Lower bounds from smaller clusters, for ⁹Be p̄ K⁻ K⁻

Four point charges move in continuous three-dimensional space, with H = Σ pᵢ²/2mᵢ + Σᵢ<ⱼ qᵢqⱼ/rᵢⱼ and ħ = 1. Particles 1 to 4 are ⁹Be, p̄, K⁻, K⁻, with charges +4, −1, −1, −1 and masses 79.43, 8.88, 4.672, 4.672 in muon masses, so that energies are in muonic hartree. Only Coulomb forces act, and nothing decays. E is the bottom of the spectrum, at zero total momentum, with identical particles symmetric in space. Labels such as 12 name groups of particles. Bound E by splitting H.

Bounds are rounded outwards (lower ones down, upper ones up). Gaps, and percentages of them, come from the printed numbers.

If H is split into pieces, E is at least the sum of their ground energies. An attraction −g/r with kinetic energy νk²/2, where the momentum k is conjugate to the separation, has the ground energy −g²/(2ν). An isolated pair has ν = 1/mᵢ + 1/mⱼ:
attracting pairs | g | ν | energy alone
12 | 4 | 1/79.43 + 1/8.88 | −63.90
13, 14 | 4 | 1/79.43 + 1/4.672 | −35.30

Drop the repulsions (23, 24, 34) and divide each particle's kinetic energy equally among its attractions. Rounded down, the pairs get ν₁₂ = 0.1168; ν₁₃ = ν₁₄ = 0.2182, so E ≥ −½[16/0.1168 + 2 × 16/0.2182] ≥ −141.83. Better, particle 1 gives all to 12. Then ν₁₂ = 0.1252; ν₁₃ = ν₁₄ = 0.2140, and E ≥ −½[16/0.1252 + 2 × 16/0.2140] ≥ −138.67.

At zero total momentum p₁ can be eliminated, and any combination Σcₙpₙ with cⱼ − cᵢ = 1 (and c₁ = 0) is conjugate to the separation of i and j. A semidefinite program picks
k₁₂ = p₂ + 0.064p₃ + 0.064p₄, ν₁₂ = 0.1249
k₁₃ = 0.02p₂ + p₃ + 0.027p₄, ν₁₃ = 0.225
k₁₄ = 0.02p₂ + 0.027p₃ + p₄, ν₁₄ = 0.225
To three decimals, Σνk² is 0.125p₂² + 0.226p₃² + 0.226p₄² + 0.025p₂·p₃ + 0.025p₂·p₄ + 0.025p₃·p₄, and twice the kinetic energy is 0.125p₂² + 0.227p₃² + 0.227p₄² + 0.025p₂·p₃ + 0.025p₂·p₄ + 0.025p₃·p₄. Unrounded, the latter minus the former is positive semidefinite. So E ≥ −½[16/0.1249 + 2 × 16/0.225] ≥ −135.17.

A triple can also keep part of a repulsion. Each takes a positive part of the kinetic form, which fixes its three ν (rounded here, with their shares of the isolated values; the rest of each is spent in triples that lack that pair). Its energy is at least inf (hφ)/φ for its Hamiltonian h and any φ > 0 (Barta). Here log φ is a polynomial of 255 terms in compactified distances, and Bernstein expansions verify the infimum. With optimized shares:
123 (and likewise 124): potential −2/r₁₂ − 2.04/r₁₃ + 1/r₂₃, with ν₁₂ = 0.06260 (50%), ν₁₃ = 0.10544 (47%), ν₂₃ = 0.14322 (44%). Its pair 12 alone would have −31.95, and the triple is above −38.889.
134: potential −1.96/r₁₃ − 1.96/r₁₄ + 1/r₃₄, with ν₁₃ = 0.1212 (53%), ν₁₄ = 0.1212 (53%), ν₃₄ = 0.2108 (49%). Its pair 13 alone would have −15.85, and the triple is above −22.802.
So E ≥ −2 × 38.889 − 22.802 ≥ −100.58.

From above, 200 correlated Gaussians give E ≤ −99.99, in ball arithmetic. Relative to that energy:
pieces | E ≥ | gap | seconds
pairs, equal shares | −141.83 | 42% | –
pairs, tuned shares | −138.67 | 39% | –
pairs, mixed momenta | −135.17 | 35% | 0.02
triples | −100.58 | 0.59% | 30
Thus −100.58 ≤ E ≤ −99.99, from the row for triples. Triples close 98% of the gap that pairs leave.

The rest is uncertified. The triples' own trial energies add up to −100.34, so up to about 41% of their gap comes from bounding them, and the rest from the splitting. With the repulsions dropped, the best triples would give about −135. In the Gaussian state the repulsion is 21.8 (23, 24) and 7.86 (34), or 84% of the pairs' gap of 35.18. Each triple's mean in that state exceeds its bound. The last column is the loss, relative to |E|, of the best splitting without that triple and its copies.
triple | mean | excess, over all copies | loss without it
123 (×2) | −38.676 | 0.426 | 24%
134 | −22.642 | 0.160 | 8.4%

The relaxations' optimal ⟨1/r⟩, beside the Gaussian state's:
pairs | coupling | pairs' optimum | triples' optimum | Gaussians
12 | −4 | 32.0 | 30 | 30.4
13, 14 | −4 | 17.8 | 14 | 13.5
23, 24 | +1 | dropped | 11 | 10.9
34 | +1 | dropped | 7.6 | 7.86